Bounds from closed walks for the Hubbard model on the ladder with unequal legs at n = 1

Spin-½ electrons move on an infinite one-dimensional lattice with sites A and B in each cell. Each cell's bonds, with the far end's cell offset in brackets, are of three types:
  α (one leg): A–A(1), with t = 1
  β (the other leg): B–B(1), with t = 0.3
  γ (rungs): A–B, with t = 1
Each site has three bonds.

  H = −Σ_bonds t T_ij + Σ_sites U d_i,

with T_ij = Σ_σ (c†_iσ c_jσ + h.c.), n_i = n_i↑ + n_i↓ and d_i = n_i↑ n_i↓. Here U = 1. There is n = 1 electron per site, and e is the ground-state energy per site. What do closed walks prove about e and ⟨d⟩?

Bounds are rounded outwards (lower ones down, upper ones up). Gaps come from the printed bounds, as does the percentage after “at least”, which is rounded down.

The Langer–Mattis bound. The lattice is bipartite, so averaging over particle–hole conjugation makes every ⟨n_iσ⟩ = ½. Then b_iσ = (2n_i,−σ − 1)c_iσ has {b, b†} = 1 and ⟨{c, b†}⟩ = 0, so c and b obey Pauli's principle as two orbitals would. Since d = (c†b + b†c)/4 + n_σ/2, H is quadratic in them apart from U/4 per site, and a level ε of the hopping matrix gives the block [[ε, 0.125], [0.125, 0]] for each spin. Filling the negative levels gives
  e ≥ 0.25 − avg √(ε² + 0.0625),
where avg is the mean over that matrix's spectrum. The Fermi sea in a staggered magnetic field ±Δ has ⟨d_i⟩ = ¼ − m_i², m_i being its staggered shift of ⟨n_i↑⟩. With |U|m² ≥ 2Δm − Δ²/|U|,
  e ≤ 0.25 + Δ² − avg √(ε² + Δ²).

At wave number k the levels solve ε² + (2.6 cos k)ε − 0.4 + 0.6 cos 2k = 0. Let w count the walks of j steps to each site, weighted by the product of their t. Then Σw², averaged over the start, is M_2j = avg ε^2j.
  From A, by j:
    1: 1 on A(−1), B, A(1). Σw² = 3.
    2: 3 on A; 1.3 on B(−1), B(1); 1 on A(−2), A(2). Σw² = 14.38.
    3: 5.3 on A(−1), A(1); 3.78 on B; 1.39 on B(−2), B(2); 1 on A(−3), A(3). Σw² = 76.3326.
    4: 14.38 on A; 7.69 on A(−2), A(2); 6.851 on B(−1), B(1); 1.417 on B(−3), B(3); 1 on A(−4), A(4). Σw² = 424.94478.
    5: 28.921 on A(−1), A(1); 18.4906 on B; 10.1704 on B(−2), B(2); 10.107 on A(−3), A(3); 1.4251 on B(−4), B(4); 1 on A(−5), A(5). Σw² ≈ 2432.0.
  From B, by j:
    1: 1 on A; 0.3 on B(−1), B(1). Σw² = 1.18.
    2: 1.3 on A(−1), A(1); 1.18 on B; 0.09 on B(−2), B(2). Σw² = 4.7886.
    3: 3.78 on A; 1.681 on B(−1), B(1); 1.39 on A(−2), A(2); 0.027 on B(−3), B(3). Σw² = 23.80558.
    4: 6.851 on A(−1), A(1); 4.7886 on B; 1.9024 on B(−2), B(2); 1.417 on A(−3), A(3); 0.0081 on B(−4), B(4). Σw² ≈ 128.06.
    5: 18.4906 on A; 10.1704 on A(−2), A(2); 8.8583 on B(−1), B(1); 1.99015 on B(−3), B(3); 1.4251 on A(−4), A(4); 0.00243 on B(−5), B(5). Σw² ≈ 717.70.
Carried on to j = 6, this gives M_2 = (3 + 1.18)/2 = 2.09, M_4 = (14.38 + 4.7886)/2 = 9.5843, M_6 = (76.3326 + 23.80558)/2 = 50.06909, M_8 ≈ 276.50, M_10 ≈ 1574.8 and M_12 ≈ 9148.2. Numbers marked ≈ are rounded from exact fractions, which the later steps use.

In x = ε², the square root has negative even derivatives and positive odd ones. So Gauss's quadrature overestimates its mean, and Radau's, with an extra node at x = 0, underestimates it.
  One Gauss node, at M_2: e ≥ 0.25 − √(2.09 + 0.0625) ≥ −1.2172.
  One Radau node, at M_4/M_2 = 8713/1900 with weight M_2²/M_4 = 3971/8713, and Δ = 0.3: 0.25 + 0.09 − (4742/8713) × 0.3 − (3971/8713)√(8713/1900 + 0.09) gives e ≤ −0.8087.
More nodes are zeros of the orthogonal polynomials P_(j+1) = εP_j − a_j P_(j−1), with a_j = 2.09, 2371/950, ≈1.1728, ≈1.9071, ≈1.3616, ≈1.7884. An equation with ≈ has rounded coefficients, and the nodes solve the exact one. Each sum is of weight × square root, and its bound is certified from unrounded values.
  Gauss, to M_6: x² − 5.7586x + 2.4511 ≈ 0 at 0.46285 and 5.29573; 0.66332 × 0.72481 + 0.33668 × 2.31479 ≈ 1.26012, so e ≥ −1.0102.
  Radau, to M_8, Δ = 0.25: x² − 7.6657x + 11.197 ≈ 0 at 1.96361 and 5.70205; 0.42510 × 0.25000 + 0.31781 × 1.42341 + 0.25709 × 2.40095 ≈ 1.17591, so e ≤ −0.8634.
  Gauss, to M_10: x³ − 9.0272x² + 19.037x − 3.3374 ≈ 0 at 0.19251, 2.94207 and 5.89267; 0.53955 × 0.50499 + 0.24644 × 1.73337 + 0.21401 × 2.44032 ≈ 1.22189, so e ≥ −0.9719.
  Radau, to M_12, Δ = 0.23: x³ − 10.816x² + 32.747x − 23.362 ≈ 0 at 1.03103, 3.76263 and 6.02201; 0.36437 × 0.23000 + 0.25943 × 1.04112 + 0.19606 × 1.95334 + 0.18014 × 2.46473 ≈ 1.18087, so e ≤ −0.8779.
Walks of 16 steps give −0.9594 ≤ e ≤ −0.8836, and of 24 steps give −0.9521 ≤ e ≤ −0.8876, and of 32 steps give −0.9504 ≤ e ≤ −0.8888, in <0.1 s. By Radau's rule the lower formula is at most −0.9493.

Anderson's bound instead spreads one cell of H − μN over equivalent terms of an operator h on the sites A0 B0 A1 B1 A2 B2, numbered from 1, and takes its lowest level over all particle numbers. Sites are named by position, so B1 is site B of cell 1. The best weights, at μ = 0.62, round to
  h = −(T_13 + T_35)/2 − 0.3(T_24 + T_46)/2 − 0.43(T_12 + T_56)/2 − 0.57 T_34 + 0.02(d_1 + d_5)/2 + 0.98 d_3 + 0.68(d_2 + d_6)/2 + 0.32 d_4 − 0.09(n_1 + n_5)/2 − 0.53 n_3 − 0.42(n_2 + n_6)/2 − 0.2 n_4.
With 0, 1, 2, … electrons the lowest levels are about 0.00, −1.29, −2.33, −2.68, −2.99, −3.12, −3.216, −3.197, −3.15, −2.92, −2.65, −1.69, −0.48. The proved minimum gives e ≥ [−3.2156 + 0.62 × 2]/2 = −0.9878.
Below, U varies, and the best bounds' gap is relative to |upper bound|.
U | Langer–Mattis | cluster | upper bound | gap
0.25 | −1.0799 | −1.1402 | −1.0559 | 2.3%
0.5 | −1.0314 | −1.0853 | −0.9987 | 3.3%
1 | −0.9504 | −0.9878 | −0.8888 | 6.9%
2 | −0.8225 | −0.8269 | −0.6994 | 18%
4 | −0.6396 | −0.5955 | −0.4553 | 31%
The cluster is better at U = 4. At large U the two formulas tend to −4.18/|U| and −2.09/|U|.

At U = 1, a matrix-product state of bond dimension 100 improves the upper bound to −0.9104, so at least 35% of the gap between the two 32-step bounds lies on the upper side. Thus −0.9504 ≤ e ≤ −0.9104. The lower bound comes from walks of 32 steps, by a separate certificate that is not shown. Since e is concave in U with slope ⟨d⟩, the chord to U = 4 gives ⟨d⟩ ≥ (−0.5955 + 0.9104)/3 ≥ 0.104, and that to U = 0.25 gives ⟨d⟩ ≤ (−0.9104 + 1.0799)/0.75 ≤ 0.226. Uncertified, the 32-step lower bound's slope is 0.147, and the best trial state has 0.183.